Quantum Max Cut on a graph with 8 vertices and 14 edges

On 8 qubits, hᵢⱼ = (1 − SWAPᵢⱼ)/2 projects on a singlet. Bound the top eigenvalue λ of Σ hᵢⱼ over the 14 edges 1–2, 1–3, 1–5, 2–3, 2–5, 3–4, 3–6, 4–5, 4–7, 4–8, 5–6, 6–7, 6–8, 7–8.

Bounds are rounded outwards (lower ones down, upper ones up). Percentages come from the printed bounds, and the share of λ that the matching achieves is rounded down.

Any state's score bounds λ from below. A maximum cut, {1,2,4,6} | {3,5,7,8}, misses 1–2, 7–8, and scores 12/2 as a product state. Singlets on the matching 1–5, 2–3, 4–8, 6–7 leave 1/4 on the other edges, and score 4 + 10/4 = 6.5.

From above, a star of d edges has Σh ≤ (d+1)/2, so the positive parts of 2⟨h⟩ − 1 form a fractional matching. Its dual, yᵢ + yⱼ ≥ 1 with y = 1/2 on every vertex, gives λ ≤ (14 + 4)/2 = 9.

Squares of Hermitian operators are nonnegative, and expand by h² = h and {hᵢⱼ, hᵢₖ} = (hᵢⱼ + hᵢₖ − hⱼₖ)/2. Images are under the 32 symmetries generated by (7 8), (4 6), (3 5), (1 2) and (1 7)(2 8)(3 4)(5 6).
  (6 − 3(h₁₃ + h₂₃) − 2(h₃₄ + h₃₆))² = 36 − 16.5(h₁₃ + h₂₃) − 12(h₃₄ + h₃₆) − 4.5h₁₂ − 3(h₁₄ + h₁₆ + h₂₄ + h₂₆) − 2h₄₆, weight 4, 4 images
  (3 − 2(h₁₂ + h₁₃ + h₂₃))² = 9 − 6(h₁₂ + h₁₃ + h₂₃), weight 5, 4 images
The weighted sum is ≥ 0, with constant 4×4×36 + 4×5×9 = 756. Dropping non-edges, each coefficient of −h should reach 96:
  1–2, 7–8: 2×4×4.5 + 2×5×6 = 96
  8 edges like 1–3: 4×16.5 + 5×6 = 96
  3–4, 3–6, 4–5, 5–6: 2×4×12 = 96
So λ ≤ 756/96 = 7.875.

Diagonalization certifies 7.64575 ≤ λ ≤ 7.64576. Measured from the lower end, the stars are 18% off and these squares 3.0%. At level k of a hierarchy, a semidefinite program finds the best sum of squares of degree-k polynomials in Paulis or swaps:
  Pauli level 1 (6 moments): λ ≤ 11.0001, 44% off
  swap level 1 (29 moments): λ ≤ 7.6582, 0.16% off
  Pauli level 2 (29 moments): λ ≤ 7.6506, 0.063% off
  swap level 1 plus products of two edges (54 moments, 0.2 s): λ ≤ 7.64576, <0.001% off

Uncertified ⟨h⟩ at swap level 1 (in brackets, the top eigenstate), for one edge of each symmetry class: 0.00 (0.00) on 1–2, 0.69 (0.69) on 1–3, 0.53 (0.54) on 3–4.

Total spin 4 scores 0. For each lower total spin S, the top eigenvalue, and its bound from swap level 1 with ⟨hS²⟩ = S(S+1)⟨h⟩ imposed:
  S = 3, irrep [7,1], dimension 8 − 1 = 7: x/2 ≈ 3.414, where x² − 8x + 8 = 0; bound 3.415
  S = 2, irrep [6,2], dimension 28 − 8 = 20: x/2 ≈ 5.791, where x² − 14x + 28 = 0; bound 5.812
  S = 1, irrep [5,3], dimension 56 − 28 = 28: x/2 ≈ 7.137, where x⁴ − 36x³ + 456x² − 2376x + 4192 = 0; bound 7.224
  S = 0, irrep [4,4], dimension 70 − 56 = 14: x/2 ≈ 7.646, where x² − 20x + 72 = 0; bound 7.659
Only S = 0 has a bound reaching λ.

By the printed squares alone, the matching achieves 6.5/7.875 ≥ 82.5% of λ.